How much charge puts LiHe⁴⁺'s 5gγ level at −0.28125?

An electron in ℝ³ has H = −½Δ − λ(3/r_A + 2/r_B) in atomic units, with A and B fixed 2 apart. 5gγ is the lowest level with axial angular momentum 4. We enclose the coupling λ at which its energy is −0.28125.

Bounds are rounded outwards (lower ones down, upper ones up), and the denominator ⟨P·WP⟩ is rounded down. Gaps come from the printed bounds.

Put ξ = (r_A+r_B)/2, η = (r_B−r_A)/2 and ψ = (x+iy)⁴e^(−0.75ξ)P(ξ,η), with AB along z. Times 2r_Ar_B, the equation becomes LP = λWP, with W = 10ξ + 2η ≥ 8 and
LP = −(ξ²−1)(P_ξξ − 1.5P_ξ) − 10ξ(P_ξ − 0.75P) − (1−η²)(P_ηη − 0.5625P) + 10ηP_η.
L is symmetric for the weight [(ξ²−1)(1−η²)]⁴e^(−1.5ξ), under which ξ and η are independent, with ⟨ξ⟩ = 13317/2147, ⟨ξ²⟩ = 90927/2147, ⟨ξ³⟩ = 2036051/6441, ⟨ξ⁴⟩ = 16507921/6441, ⟨η²⟩ = 1/11, ⟨η⁴⟩ = 3/143, ⟨η⁶⟩ = 1/143 and ⟨η⁸⟩ = 7/2431.

λ is the lowest eigenvalue of this problem, and Temple's bound needs a floor ρ under the second. The values of 1/λ are the eigenvalues of the attraction relative to −½Δ + 0.28125. For one charge Z they are (4/3)Z times 1/5 (once), 1/6, 1/7, …, from hydrogen's levels at m = 4. By Weyl's inequality, the sum's second is at most A's second plus B's first. So 1/λ₂ ≤ (4)(1/6) + (8/3)(1/5), and ρ = 5/6 will do. Adding the two top ones already gives λ ≥ 3/4.

L acts as
L(1) = 0.5625 + 7.5ξ − 0.5625η²,
L(η) = 10.5625η + 7.5ξη − 0.5625η³,
L(ξ) = −1.5 − 9.4375ξ + 9ξ² − 0.5625ξη²,
L(η²) = −2 + 22.5625η² + 7.5ξη² − 0.5625η⁴,
so P = 80 + ξ + 12η + 3η² has LP = 37.5 + 590.5625ξ + 126.75η + 9ξ² + 90ξη + 22.6875η² + 21.9375ξη² − 6.75η³ − 1.6875η⁴ and WP = 800ξ + 160η + 10ξ² + 122ξη + 24η² + 30ξη² + 6η³.
Then ⟨P·LP⟩/⟨P·WP⟩ ≈ 357740.57/472029.62, the mean, is between 0.757877 and 0.757878, so λ ≤ 0.757878. The residual f = LP − 0.76WP is
37.5 − 17.4375ξ + 5.15η + 1.4ξ² − 2.72ξη + 4.4475η² − 0.8625ξη² − 11.31η³ − 1.6875η⁴.
Averaged over η, f² is about 1435.1 − 1328.0ξ + 413.52ξ² − 49.045ξ³ + 1.9600ξ⁴, and its exact coefficients give ⟨f²⟩ ≤ 232. The variance is at most ⟨f²/W⟩/⟨P·WP⟩, and W ≥ 8 puts that under 232/(8×472029.62) ≤ 6.15×10⁻⁵. Temple's bound, mean − variance/(ρ − mean), is λ ≥ 0.757877 − 6.15×10⁻⁵/(5/6 − 0.757878) ≥ 0.75706.

Goerisch's device recovers what W ≥ 8 wastes: for any polynomial w, ⟨f²/W⟩ ≤ 2⟨fw⟩ − ⟨Ww²⟩ + ⟨(f−Ww)²⟩/8. From 29.0 at w = 0, the best w of degrees (0,1) in ξ and η gives 16.4 (λ ≥ 0.757416), (1,2) gives 5.82 (λ ≥ 0.757713), (1,4) gives 5.79 (λ ≥ 0.757714), (2,6) gives 4.07 (λ ≥ 0.757762) and (4,8) gives 3.63 (λ ≥ 0.757775).

At w = 0, dropping any term but the 80 from 80 + ξ + 12η + 3η² leaves [0.7519, 0.7583] without 12η, [0.7564, 0.7579] without ξ and [0.7568, 0.7579] without 3η².

Lehmann's method maximizes Temple's bound over all P of given degrees in ξ and η, still with ρ = 5/6. The small w has the same degrees as P, and the large w, which the gap refers to, one more in ξ and two more in η. Each row raises whichever degree turns out to help more.
degrees | λ ≥ (small w) | λ ≥ (large w) | λ ≤ | gap/λ | time
(0,0) | 0.7519 | 0.7571 | 0.7583 | 0.16% | 1 ms
(0,1) | 0.75711 | 0.75770 | 0.75791 | 0.028% | 2 ms
(1,1) | 0.757592 | 0.757810 | 0.757869 | 0.0078% | 4 ms
(1,2) | 0.757782 | 0.757834 | 0.757864 | 0.0040% | 9 ms
(2,2) | 0.7578434 | 0.7578540 | 0.7578607 | 0.00088% | 20 ms
(3,2) | 0.7578551 | 0.7578583 | 0.7578603 | 0.00026% | 30 ms
(4,2) | 0.75785795 | 0.75785951 | 0.75786021 | 9.2×10⁻⁵% | 50 ms
(5,2) | 0.75785871 | 0.75785985 | 0.75786020 | 4.6×10⁻⁵% | 70 ms
(5,3) | 0.75785980 | 0.75785999 | 0.75786018 | 2.5×10⁻⁵% | 0.2 s

By scaling, charges 3 and 2 at the distance 2λ have the energy (−0.28125)/λ². By the virial theorem, distance times energy falls as they part, so LiHe⁴⁺ at 2 has 5gγ below (−0.28125)/0.757861 ≤ −0.3711.